Size consistency of a 2-RDM bound: 4 electrons in 4 orbitals of pyridazine, far from one N=N bond of hydrazoic acid with its N2–N3 bond stretched to 1.80 Å

A. Pyridazine (C₄H₄N₂, SMILES c1ccnnc1, with its heavy atoms numbered from the left). Bond lengths in Å: N4–N5 1.30; N5–C6 1.32; C1–C6 1.39. We keep 4 electrons in 4 localized RHF/6-31G orbitals, and freeze the other 38. Filled in the mean field: 1 = σ(N4–N5), 2 = π(C1–C6–N5). Empty: 3 = π*(C1–C6–N5), 4 = σ*(N4–N5).

B. Hydrazoic acid (HN₃, SMILES N=[N+]=[N-], with its heavy atoms numbered from the left), with its N2–N3 bond stretched from 1.12 to 1.80 Å. We keep 4 electrons in 4 localized RHF/def2-SVP orbitals, and freeze the other 18. Filled in the mean field: 5 = σ(N2–N3), 6 = π(N2–N3). Empty: 7 = π*(N2–N3), 8 = σ*(N2–N3).

H = Σ h_pq E_pq + ½ Σ (pq|rs)(E_pq E_rs − δ_qr E_ps), where E_pq = a_p†a_q + b_p†b_q, and a and b annihilate up and down electrons. Our bounds are for this finite model, defined by these rounded integrals, with h_pq = h_qp, (pq|rs) = (qp|rs) = (rs|pq) and all others zero. All energies are in millihartree.
h11 = −2598, h22 = −1583, h33 = −1198, h44 = −1305, h55 = −2528, h66 = −1870, h77 = −1583, h88 = −1502, h14 = 115, h23 = −96, h56 = 16, h57 = −33, h58 = −186, h67 = −269, h68 = −5, h78 = −25
(11|11) = 820, (11|22) = 363, (11|33) = 360, (11|44) = 755, (22|22) = 408, (22|33) = 421, (22|44) = 362, (33|33) = 455, (33|44) = 362, (44|44) = 754, (55|55) = 729, (55|66) = 517, (55|77) = 465, (55|88) = 461, (66|66) = 474, (66|77) = 458, (66|88) = 439, (77|77) = 494, (77|88) = 506, (88|88) = 705
(12|12) = 13, (13|13) = 13, (14|14) = 191, (23|23) = 104, (24|24) = 10, (34|34) = 12, (56|56) = 68, (57|57) = 37, (58|58) = 86, (67|67) = 172, (68|68) = 19, (78|78) = 28
(11|23) = 73, (22|14) = −62, (22|23) = −38, (33|14) = −66, (33|23) = −51, (44|23) = 73, (55|56) = −12, (55|57) = 13, (55|58) = 116, (55|67) = 129, (55|68) = −1, (55|78) = 19, (66|56) = −4, (66|57) = 1, (66|58) = 40, (66|67) = 55, (66|68) = −3, (66|78) = 11, (77|56) = 10, (77|57) = 5, (77|67) = −20, (77|68) = −2, (77|78) = 3, (88|56) = 20, (88|57) = 2, (88|58) = −80, (88|67) = −113, (88|68) = −14, (88|78) = −10
(12|13) = 12, (12|24) = −10, (12|34) = −11, (13|24) = −10, (13|34) = −12, (14|23) = −23, (24|34) = 10, (56|57) = 43, (56|58) = −9, (56|67) = −19, (56|68) = 10, (56|78) = 24, (57|58) = 9, (57|67) = 7, (57|68) = 18, (57|78) = 10, (58|67) = 99, (58|68) = 9, (58|78) = 12, (67|68) = 11, (67|78) = 16, (68|78) = −8

A and B are so far apart that they don't interact, but we treat them as one system, so N = 8. Does the error of a lower bound add over the two, and how cheaply can we bound the energy E of the lowest singlet to within 0.15, using no density matrix that covers a whole molecule? The variational 2-RDM (two-electron reduced density matrix) lower bound, or bootstrap, is a semidefinite program. Its unknowns are the one- and two-body moments (expectation values), and it minimizes ⟨H⟩ under conditions that the true state meets. The moments that it finds, the minimizer, need not be those of any state. They can be taken real, and averaged over spin rotations, the changes of orbitals' signs that leave H unchanged and a common phase of A's orbitals. We start with the sum rules ⟨N⟩ = 8, ⟨E_pq N⟩ = 8⟨E_pq⟩ and ⟨S²⟩ = 0, and with ⟨O†O⟩ ≥ 0 for every O that removes two electrons (the P condition), adds two (Q) or moves one (G). At each step we try further conditions, going on to larger ones, up to a limit, if none gains much. We shortlist them by their results, and from that list keep the cheapest that meets the target, or else the cheapest that gains at least half as much as the best.

For orbital 1, say, α1 = a1†a1, β1 = b1†b1, α1′ = 1 − α1, n1 = E11, m1 = 2 − n1, S1 is its spin, and z1, s1 and d1 project on zero, single and double occupation. A configuration lists the number of electrons in each orbital. The upper bound comes from a trial state, here the lowest singlet eigenvector, at −11479.986. Its main configurations, with their weights rounded down, are 22002200 86.9%, 22002020 8.2%, 22001111 1.5%, 20202200 1.3%, 02022200 0.49%, 22002110 0.31%. Numbers are computed in floating point unless they are called proved. Proved bounds are rounded outwards. Unproved energies and gains can be off by 1 in their last digit, as we round them so that they add up. Working uses the printed numbers, an expectation value given without working uses the unrounded moments, and a 0 may be a small number rounded.

The best way to share the electrons is A with 4 electrons and spin 0, at −5736.436, and B with 4 electrons and spin 0, at −5743.550. On each alone, P, Q and G leave gaps of 0.914 and 2.198, which add up to 3.112. H has no terms that link A and B, so equally good minimizers can differ in the moments that do, and a difference or violation there may cost no energy.

Step 1. P, Q and G give −11483.230, which leaves a gap of 3.244. We show a few of the moments, rounded, in units of 10⁻⁴. We mostly pick ones that differ a lot from the trial state's, or that a test below depends on.
moment | meaning | trial state | minimizer
m2m6 | holes in π(C1–C6–N5) of A times holes in π(N2–N3) of B | 62 | 354
n3m6 | electrons in π*(C1–C6–N5) of A times holes in π(N2–N3) of B | 62 | 357
n3n4 | electrons in π*(C1–C6–N5) of A times electrons in σ*(N4–N5) of A | 8 | 36
E21² | a pair from σ(N4–N5) of A to π(C1–C6–N5) of A | 16 | 59
E43² | a pair from π*(C1–C6–N5) of A to σ*(N4–N5) of A | 16 | 58
E21E43 | electrons from σ(N4–N5) of A to π(C1–C6–N5) of A and from π*(C1–C6–N5) of A to σ*(N4–N5) of A | 82 | 121
E85E76 | electrons from σ(N2–N3) of B to σ*(N2–N3) of B and from π(N2–N3) of B to π*(N2–N3) of B | −2176 | −2344
Against the trial state, the minimizer changes the terms of H that move no electrons by +6.22. Among the others, it saves most on moving two electrons from σ(N2–N3) of B and π(N2–N3) of B to π*(N2–N3) of B and σ*(N2–N3) of B (−3.51), then a pair from σ(N2–N3) of B to σ*(N2–N3) of B (−2.03), then a pair from π(N2–N3) of B to π*(N2–N3) of B (−2.02).
With K = n3 + n4 + n7 + n8 electrons excited, ⟨K(K − 1)⟩/⟨K⟩ would be 1 for double excitations alone. It is 1.07 in the trial state and 1.51 in the minimizer, whose excitations come in larger bunches.

From the trial state to the minimizer, A's mean number of electrons goes 4.0000 → 3.9999, its variance 0.0000 → 0.0000 and its squared spin 0.0000 → 0.0002. A's energy changes by −0.8766, and B's by −2.3675.

To find the numbered tests, we scan thousands of simple inequalities at the minimizer, and pick a few that it breaks, favouring short ones with a large estimated gain.

Erdahl's T2 condition is ⟨O†O + OO†⟩ ≥ 0 for any sum O of products of a creator followed by two annihilators. The three-body terms cancel.
(1) This tests the amplitude for moving two electrons from σ(N4–N5) of A and π*(C1–C6–N5) of A to π(C1–C6–N5) of A and σ*(N4–N5) of A with the T2 operators u = E43a2, v = E12a2 and w = E34a2, writing (u,v) for ⟨u†v + vu†⟩.
(u,u) = ⟨n3 − ½ m2n3 + ½ m2n4 − ½ n3n4 − 2 S3·S4⟩ = 329 − ½(658) + ½(38) − ½(36) − 2(0) = 1
(v,v) = ⟨½ m1 + z2 − ½ m1m2⟩ = ½(122) + 164 − ½(36) = 207
(w,w) = ⟨n4 + ½ m2n3 − ½ m2n4 − ½ n3n4 − 2 S3·S4⟩ = 122 + ½(658) − ½(38) − ½(36) − 2(0) = 414
(u,v) = ⟨½ E21E43⟩ = ½(121) = 60.5
(u,w) = ⟨E43²⟩ = 58
(v,w) = ⟨½ E12E43⟩ = ½(0) = 0
For O = 7u − 2v − w, (O,O) = 49(1) + 4(207) + 414 − 28(60.5) − 14(58) + 4(0) = −1215, which is impossible. The trial state gives 376.

(2) This tests the amplitude for moving two electrons from σ(N4–N5) of A and π*(C1–C6–N5) of A to π(C1–C6–N5) of A and σ*(N4–N5) of A with the T2 operators u = b1†a1a4, v = b1†a2a3 and w = b2†a1a3.
(u,u) = ⟨α1β1′α4 + α1′β1α4′⟩ = ⟨½ m1 − z1 + ⅔ S1·S4⟩ = ½(122) − 61 + ⅔(0) = 0
(v,v) = ⟨β1′α2α3 + β1α2′α3′⟩ = ⟨½ m2 − ¼ m1m2 + ¼ m1n3 − ¼ m2n3 + ⅓ S1·S2 + ⅓ S1·S3 + ⅓ S2·S3⟩ = ½(330) − ¼(36) + ¼(34) − ¼(658) + ⅓(0) + ⅓(0) + ⅓(0) = 0
(w,w) = ⟨α1β2′α3 + α1′β2α3′⟩ = ⟨½ m1 − ¼ m1m2 − ¼ m1n3 + ¼ m2n3 + ⅓ S1·S2 + ⅓ S1·S3 + ⅓ S2·S3⟩ = ½(122) − ¼(36) − ¼(34) + ¼(658) + ⅓(0) + ⅓(0) + ⅓(0) = 208
(u,v) = ⟨a1†a4†a3a2⟩ = ⟨⅙ E12E43 − ⅙ E42E13⟩ = ⅙(0) − ⅙(0) = 0
(u,w) = ⟨−a4†b2†b1a3⟩ = ⟨−⅓ E21E43 − ⅙ E41E23⟩ = −⅓(121) − ⅙(−61) ≈ −30
(v,w) = ⟨−a2†b2†b1a1⟩ = ⟨−½ E21²⟩ = −½(59) = −29.5
For O = 4u + 3v + w, (O,O) = 16(0) + 9(0) + 208 + 24(0) + 8(−30) + 6(−29.5) = −209, which is impossible. The trial state gives 69.

T1 is like T2, but for products of three annihilators. T2′ extends T2 by letting each of its two squares add its own single annihilators, on any of the same orbitals, to O. Braces limit O to some orbitals. Three sets in braces give the orbitals for each of O's three factors. Doublet or quartet limits O to that spin. We can ask that a few orbitals have a positive reduced density matrix, with only the electron numbers and spins that the other orbitals can complete. Its higher moments are new unknowns, shared with any other condition on those orbitals.
A condition's cost is its number of Lagrange multipliers: one for an equation or inequality, and r(r + 1)/2 for each spin block with r rows, which makes 6304 for P, Q and G. Its least eigenvalue is that of its matrix at the current minimizer, in the moments' units, with a row for each distinct product of operators. Its gain is the rise in the bound when we add it and solve again. A density matrix has a row for each allowed state. Higher moments are chosen to make the least eigenvalue as large as possible, even where kept conditions share them.
We usually include T1 or T2 on one whole molecule, drawn at random. To search for good orbitals for another condition, we estimate the gains of many choices, solve with up to three of the most promising, and list the best. Other candidates may just take the orbitals of a numbered test. In all we solve with 12 conditions, and list 8.
condition | cost | least eigenvalue | gain
(2) with any coefficients | 6 | −8.3 | 0.535
density matrix of {1,2,4} | 105 | −0.38 | 0.610
T2 on {1,3,4}†{2}{2,3,4} | 141 | −12 | 0.557
T2 on {1,4}†{1,4}{2,3} | 172 | −13 | 0.834
doublet T1 on {1,2,3,4} | 210 | −13 | 0.907
quartet T2 on {1,2,3,4}†{1,3,4,7}{2,3,4,7} | 820 | −13 | 0.852
T2′ on {1,3,4}†{3,4}{1,2,3} | 981 | −18 | 0.872
T2 on {5,6,7,8} | 2380 | −46 | 2.208
We keep T2 on {5,6,7,8}, and the gap falls to 1.036.

Step 2. The unit is now 10⁻⁵.
moment | meaning | trial state | minimizer
d4 | σ*(N4–N5) of A doubly occupied | 563 | 608
m2m6 | holes in π(C1–C6–N5) of A times holes in π(N2–N3) of B | 622 | 3186
n3m6 | electrons in π*(C1–C6–N5) of A times holes in π(N2–N3) of B | 622 | 3169
E41² | a pair from σ(N4–N5) of A to σ*(N4–N5) of A | −14946 | −15279
E43² | a pair from π*(C1–C6–N5) of A to σ*(N4–N5) of A | 156 | 562
⟨K(K − 1)⟩/⟨K⟩ is 1.52, against 1.07 in the trial state.

A's mean number of electrons goes 4.0000 → 3.9998, its variance 0.0000 → 0.0001 and its squared spin 0.0000 → 0.0004. A's energy changes by −0.8193, and B's by −0.2163.

(3) An odd number of electrons in π(C1–C6–N5) of A leaves a net spin. With Y = m2 − 1 and T = S2 − 2 S4, Y + 2Tz is odd, so its square is at least 1, and averaging over rotations gives 3Y² + 4T² ≥ 3.
⟨Y²⟩ = ⟨1 − m2 + 2 z2⟩ = 100000 − 3314 + 2(1638) = 99962
⟨T²⟩ = ⟨¾ s2 + 3 s4 − 4 S2·S4⟩ = ¾(38) + 3(4) − 4(9) = 4.5
⟨3Y² + 4T² − 3⟩ = 3(99962) + 4(4.5) − 300000 = −96, which is impossible. The trial state gives 409. Mixing in 96/505 ≈ 19% of the trial state would repair it, so alone it can close at most that much of the gap.

(4) This tests the amplitude for moving two electrons from σ(N4–N5) of A and π*(C1–C6–N5) of A to π(C1–C6–N5) of A and σ*(N4–N5) of A with the T2 operators u = b3†a2a3, v = b3†a1a4 and w = b4†a1a3.
(u,u) = ⟨α2α3β3′ + α2′α3′β3⟩ = ⟨½ n3 − d3 + ⅔ S2·S3⟩ = 0
(v,v) = ⟨α1β3′α4 + α1′β3α4′⟩ = ⟨½ n4 + ¼ m1n3 − ¼ m1n4 − ¼ n3n4 + ⅓ S1·S3 + ⅓ S1·S4 + ⅓ S3·S4⟩ = −5, which is already impossible
(w,w) = ⟨α1α3β4′ + α1′α3′β4⟩ = ⟨½ n3 − ¼ m1n3 + ¼ m1n4 − ¼ n3n4 + ⅓ S1·S3 + ⅓ S1·S4 + ⅓ S3·S4⟩ = 2074
(u,v) = ⟨a1†a4†a3a2⟩ = ⟨⅙ E12E43 − ⅙ E42E13⟩ = 0
(u,w) = ⟨−a2†b4†b3a1⟩ = ⟨−⅓ E21E43 − ⅙ E41E23⟩ = −305
(v,w) = ⟨−a4†b4†b3a3⟩ = ⟨−½ E43²⟩ = −281
For O = 4u + 3v + w, (O,O) = 16(0) + 9(−5) + 2074 + 24(0) + 8(−305) + 6(−281) = −2097, which is impossible. The trial state gives 708. So alone it can close at most 2097/2805 ≈ 75% of the gap.

We solve with 12 conditions, and list 9.
condition | cost | least eigenvalue | gain
(4) alone | 1 | – | 0.306
(3) alone | 1 | – | 0.006
density matrix of {2,4} | 15 | −4.1 | 0.006
density matrix of {1,3,4} | 105 | −4.3 | 0.597
T2 on {3,4}†{1,2}{3,4} | 172 | −125 | 0.624
doublet T1 on {1,2,3,4} | 210 | −134 | 0.909
quartet T2 on {1,2,3,4} | 300 | −130 | 0.811
T2 on {1,2,4}†{1,4}{2,3} | 378 | −136 | 0.807
T2′ on {1,3,4}†{1,2}{1,2,3,4} | 1110 | −188 | 0.892
We keep doublet T1 on {1,2,3,4}, and the gap falls to 0.127.

In place of our additions, the density matrices of {1,2,3,4} and {5,6,7,8} would treat each molecule exactly, cost 1890 and leave 0.000. Since H conserves A's number of electrons, we could also fix it with further sum rules, and take the least of the bounds for all possible numbers. For those nearest the trial state's, P, Q and G alone then give −10906.550 for 3, −11483.178 for 4 and −10753.204 for 5.

Our two additions cost 2590, and meet the target. Leaving out each addition in turn would lose 2.210 and 0.909. For comparison, P, Q and G would leave 1.546 with all of T1 at a cost of 15792, or 0.012 with all of T2′ at a cost of 164856.

For the conditions that we kept, the Lagrange multipliers write H as a constant plus terms with nonnegative expectation values (a sum-of-squares certificate, too long to print). Rounding them and the trial state, checking in exact arithmetic and rounding the result outwards proves −11480.114 ≤ E ≤ −11479.985.
Evaluating the certificate in the trial state shows where the remaining gap is, rounded so as to add up: 0.006 in P, 0.029 in Q, 0.039 in G and 0.053 in T2 on {5,6,7,8}. The other condition has under 0.001.